A donor with three different masses

The masses along x, y and z are 1, 5/3 and 10. In effective atomic units H = ½p_x² + 0.3p_y² + 0.05p_z² − 1/r. Enclose E, the lowest level with odd parity under x → −x, even parity under y → −y and even parity under z → −z, in the 3D continuum.

Bounds are rounded outwards (lower ones down, upper ones up), and each ε up to which W ≥ 0 is proved is rounded down. Gaps and percentages come from the printed numbers.

Lowering every inverse mass to 0.1 leaves a Coulomb level with n = 2, so E ≥ −1/(2·0.1·2²) ≥ −1.2500. The kinetic energy contains 0.05(p_x² + p_y² + p_z²), 0.25(p_x² + p_y²) and 0.2p_x². Each can take part of the charge, as a Coulomb problem in 3, 2 and 1 dimensions with n ≥ 2, 3/2 and 1. Shares in the ratio 0.4 : 1.125 : 0.4 give E ≥ −1/3.85 ≥ −0.2598. From above, the trial function r e^(−λr) with nℓ, abs(m) = 2p, 1 has ⟨H⟩ = 0.37λ² − 0.5λ, and λ = 0.68 gives E ≤ −0.1689.

To prove E ≥ ε, show that H − ε has no negative eigenvalue. For a share t of the kinetic energy, write H − ε = [t(p² + λ²)/2 − 1/r] + W. The bracket is diagonal in the Sturmians, which are Coulomb functions with the common exponent λ and ⟨1/r⟩ = 1. Its entries are tλn − 1, with n = radial nodes + ℓ + 1, so only the first few are negative. W is a sum of squares ‖Xψ‖². Projecting each Xψ on a few Sturmians can only lower it, and leaves a finite matrix (Bazley–Fox).

Take t = 0.1, λ = 2.25 and ε = −0.2532, so that W = 0.45p_x² + 0.25p_y² + 0.000075. Drop the last term, which is positive. Let c₁ to c₈ be ψ's coefficients on (nℓ, abs(m)) = (2p, 1), (3p, 1), (4p, 1), (4f, 3), (4f, 1), (5p, 1), (5f, 3), (5f, 1). The bracket is nonnegative on all others, and on these it gives
  −0.55c₁² − 0.325c₂² − 0.1c₃² − 0.1c₄² − 0.1c₅² + 0.125c₆² + 0.125c₇² + 0.125c₈².
Projected on n ≤ 4, the term in p_x² adds
  1.189(c₁ + (33/74)c₂ − (8√10/185)c₃ − (18/37)c₄ + 0.3768c₅ − (6√5/185)c₆ − (9√2/74)c₇ + (9√30/370)c₈)²
  + 1.355(c₂ + (7√10/55)c₃ + (1/33)c₄ − (√15/165)c₅ − (4√5/55)c₆ − (3√2/11)c₇ + (3√30/55)c₈)²
  + 1.160(c₃ + (√10/42)c₄ − (√6/42)c₅ + (√2/2)c₆ + (2√5/21)c₇ − (2√3/21)c₈)²
  + 0.5786(c₄ + (√2/4)c₇)²
  + 0.5786(c₅ + (√2/4)c₈)²
  + 0.5063(c₆)²
  + 0.5063(c₇)²
  + 0.5063(c₈)².
The term in p_y² adds
  0.2143(c₁ + (3/8)c₂ − (√10/10)c₃ + (3/2)c₄ + (√15/10)c₅ − (3√5/40)c₆ + (3√2/8)c₇ + (√30/40)c₈)²
  + 0.2109(c₂ − (√5/5)c₆ + √2 c₇ + (√30/15)c₈)².
The sum has the diagonal 0.853, 1.51, 1.32, 1.25, 0.684, 1.30, 1.48, 0.909. Eliminating c₈ down to c₁ gives the pivots 0.909, 1.46, 1.23, 0.600, 1.08, 0.840, 0.650, 0.029. With no negative pivots, E ≥ −0.2532.

Now every square is projected on n ≤ N + 1 and ℓ ≤ max ℓ + 1. The upper bound is Rayleigh–Ritz's on n ≤ N, with its own λ, and both are checked in interval arithmetic.
N | max ℓ | functions | λ | t | lower | upper | gap/binding | seconds, given λ
2 | 1 | 1 | 2.3 | 0.099 | −0.276 | −0.168 | 0.56 | 0.07
3 | 2 | 2 | 1.7 | 0.099 | −0.240 | −0.168 | 0.37 | 0.07
4 | 3 | 5 | 1.7 | 0.099 | −0.216 | −0.1872 | 0.15 | 0.07
6 | 5 | 14 | 1.7 | 0.099 | −0.1968 | −0.1919 | 0.025 | 0.08
8 | 7 | 30 | 1.7 | 0.099 | −0.19405 | −0.19312 | 0.0048 | 0.09
11 | 10 | 70 | 1.7 | 0.099 | −0.193624 | −0.193463 | 8.3e-4 | 0.1
15 | 11 | 154 | 2 | 0.096 | −0.193566 | −0.193540 | 1.3e-4 | 0.2
21 | 13 | 336 | 2 | 0.096 | −0.1935576 | −0.1935528 | 2.5e-5 | 0.4
29 | 16 | 672 | 2 | 0.096 | −0.19355614 | −0.19355519 | 4.9e-6 | 2
The binding energy obeys 0.19355519 ≤ −E ≤ 0.19355614, and relative gaps use its lower end. The earlier lower bounds fall short of the best upper one by 546% (heaviest mass), 34% (split charge) and 31% (the worked projection).

At N = 15 and ε = −0.193566, W = 0.452p_x² + 0.252p_y² + 0.002p_z² + 0.001566. Without the term in p_x², the bound is −0.82; without p_y², the bound is −0.256; without p_z², the bound is −0.19436.

Keeping only the lowest angular momenta, at N = 15 and the same λ, with t searched afresh:
max ℓ | its weight in ψ at N = 29 (uncertified) | lower | upper
1 | 0.8381 | −0.249 | −0.168
3 | 0.1355 | −0.1998 | −0.1877
5 | 0.0220 | −0.1947 | −0.1921
7 | 0.0037 | −0.19377 | −0.19325
9 | 6.2e-4 | −0.193597 | −0.193490

At N = 15 and λ = 2, a small t leaves more Sturmians with tλn < 1, and a large t makes W ≥ 0 fail sooner:
t | 1/(tλ) | W ≥ 0 is proved up to ε = | lower
0.01 | 50.0 | −0.0200 | none found
0.02 | 25.0 | −0.0400 | none found
0.05 | 10.0 | −0.1000 | −0.193577
0.096 | 5.21 | −0.1920 | −0.193566
0.098 | 5.10 | −0.1960 | −0.19601

The best Ritz function's moments (uncertified), with the first trial's in brackets, are ⟨1/r⟩ ≈ 0.387 (0.340), ⟨x²⟩ ≈ 10.1 (9.73), ⟨y²⟩ ≈ 2.36 (3.24), ⟨z²⟩ ≈ 0.720 (3.24), ⟨p_x²⟩ ≈ 0.273 (0.277), ⟨p_y²⟩ ≈ 0.127 (0.0925) and ⟨p_z²⟩ ≈ 0.386 (0.0925).

Other levels, bounded the same way:
sector | level | lower | upper | level − E ≥ | ≤
even in x, even in y, even in z | 1 | −1.12129 | −1.12107 | −0.92774 | −0.92751
even in x, even in y, odd in z | 1 | −0.45667 | −0.45663 | −0.26312 | −0.26307
even in x, odd in y, even in z | 1 | −0.24325 | −0.24323 | −0.04970 | −0.04967

The sector's lowest level of H + gp_z² is concave in g, and its slope is the mean ⟨p_z²⟩. So the chords between lower bounds at ±g and E ≤ −0.19355519 enclose that mean.
g | lower at g | lower at −g | mean ≥ | ≤
0.01 | −0.18996087 | −0.19774106 | 0.359 | 0.419
0.002 | −0.19279613 | −0.19433939 | 0.379 | 0.393
0.0002 | −0.19347912 | −0.19363339 | 0.380 | 0.391